Cutting an open chain of 9 sites into fragments: lower bounds in the Hubbard model

The nine sites have one orbital each, and the eight bonds are 1–2–…–9. The Hamiltonian is H = −t Σ hᵢⱼ + Σ εᵢnᵢ + U Σ nᵢ↑nᵢ↓, where hᵢⱼ = Σσ (c†ᵢσ cⱼσ + h.c.) hops along a bond. Here t = 1 and U = 4, so energies are in units of t. The site energy εᵢ is −2 on sites 2 and 8, and 0 elsewhere.

We bound E₀, the lowest energy of this finite lattice model with nine electrons, using interacting pieces of at most four sites.

Bounds are rounded outwards (lower ones down, upper ones up). Gaps and percentages come from the printed numbers.

From above, the best determinant found gives −8.117 and a Lanczos vector of spin 1/2 over 15,876 determinants gives E₀ ≤ −9.087, with a hopping energy of −8.25. For a lower bound, put xᵢ = nᵢ − 1 and qᵢ = xᵢ²/2. Since Σxᵢ = 0, the on-site terms equal 4Σqᵢ − 2x₂ − 2x₈ − 4, and any multiple μΣxᵢ can be subtracted. If H is cut into pieces, E₀ is at least the sum of their lowest eigenvalues, each taken over all electron numbers N and spins S (Anderson's bound).

Start with the bonds. Each term is shared equally among those of the eight pieces that contain it. Here μ = 1.2, which leaves a constant of −4. Like pieces share a row.

piece | how many | N, S | energy ≥
−h₁₂ + 4q₁ + 2q₂ − 1.2x₁ − 1.6x₂ | 2 | 3, 1/2 | −1.121
−h₂₃ + 2(q₂ + q₃) − 1.6x₂ − 0.6x₃ | 2 | 2, 0 | −1.324
−h₃₄ + 2(q₃ + q₄) − 0.6(x₃ + x₄) | 4 | 2, 0 | −1.237

So E₀ ≥ −4 − 2×1.121 − 2×1.324 − 4×1.237 = −13.838. The pieces' ground states disagree: ⟨q₂⟩ is 0.162 in {2, 3} but 0.393 in {1, 2} (the symmetry-averaged trial state has 0.138). Moving a little of a term to the piece where it contributes the higher energy raises the sum.

The next table tunes the shares, then adds a free-electron piece that spans the whole graph (its minimum is −Σ|one-electron levels|), and then lets overlapping pieces trade terms Sᵢ·Sⱼ, xᵢxⱼ and longer hops that cancel in the sum. Each entry has its own tuned μ. A piece that lies inside a larger one is dropped.

pieces | how many | sites in each | equal | tuned | free piece | trades | gap/hopping energy | seconds
bonds | 8 | 2 | −13.616 | −13.465 | −12.320 | −12.320 | 39% | 0.2
stars (a site and its neighbours) | 7 | 3 | −10.458 | −9.885 | −9.885 | −9.828 | 9.0% | 0.3
connected sets of four | 6 | 4 | −10.508 | −9.554 | −9.554 | −9.469 | 4.6% | 0.5

For the connected sets of four, the three steps remove 67%, 0% and 6% of the equal shares' gap.

Here is a whole certificate on the connected sets of four, with the shares from the column “trades” rounded. Here μ = −0.3, which leaves a constant of −4. Copies are images under the symmetry (1↔9, 2↔8, 3↔7, 4↔6). A piece's slack is its mean in the symmetry-averaged trial state less its bound.

piece | copies | N, S | energy ≥ | slack
−0.98h₁₂ − 0.02h₁₄ − 0.84h₂₃ + 0.01h₂₄ − 0.44h₃₄ + 4q₁ + 4.01q₂ + 2.92q₃ + 0.08q₄ + 0.3x₁ − 1.69x₂ + 0.13x₃ + 0.06x₄ − 0.07x₂x₃ − 0.39x₂x₄ − 0.54x₃x₄ + 0.13S₂·S₃ + 0.19S₂·S₄ − 0.32S₃·S₄ | 2 | 3, 1/2 | −1.416 | 0.034
−0.13h₂₃ − 0.01h₂₄ − 0.05h₂₅ − 0.29h₃₄ + 0.04h₃₅ − 0.35h₄₅ − 0.01q₂ + 1.16q₃ + 2.15q₄ − 0.08q₅ + 0.18x₃ + 0.14x₄ + 0.01x₅ + 0.07x₂x₃ + 0.39x₂x₄ + 0.57x₃x₄ − 0.18x₃x₅ − 0.36x₄x₅ − 0.13S₂·S₃ − 0.19S₂·S₄ + 0.15S₃·S₄ − 0.1S₃·S₅ + 0.01S₄·S₅ | 2 | 4, 0 | −0.560 | 0.061
−0.24h₃₄ − 0.03h₃₅ − 0.06h₃₆ − 0.33h₄₅ − 0.28h₅₆ − 0.08q₃ + 1.71q₄ + 2.08q₅ + 0.06q₆ − 0.02x₃ + 0.08x₄ + 0.14x₅ + 0.01x₆ − 0.03x₃x₄ + 0.18x₃x₅ + 0.58x₄x₅ − 0.22x₅x₆ + 0.17(S₃·S₄ + S₄·S₅) + 0.1S₃·S₅ − 0.18S₅·S₆ | 2 | 4, 0 | −0.566 | 0.053
−0.02(h₁₂ + h₈₉) + 0.02(h₁₄ + h₆₉) − 0.03(h₂₃ + h₃₄ + h₆₇ + h₇₈) + 0.05(h₂₅ + h₅₈) − 0.01(h₃₅ + h₅₇) + 0.06(h₃₆ + h₄₇) − 0.04(h₄₅ + h₅₆) − 0.01(x₂ + x₈) + 0.01(x₃ + x₄ + x₆ + x₇) | 1 | free | −0.467 | 0.167

So E₀ ≥ −4 − 2×1.416 − 2×0.560 − 2×0.566 − 0.467 = −9.551. The slacks of all copies add up to 0.463, which is this certificate's gap up to rounding, and 36% of that lies in the free piece. The best entry in the table of all the cuts gives −9.469 ≤ E₀ ≤ −9.087.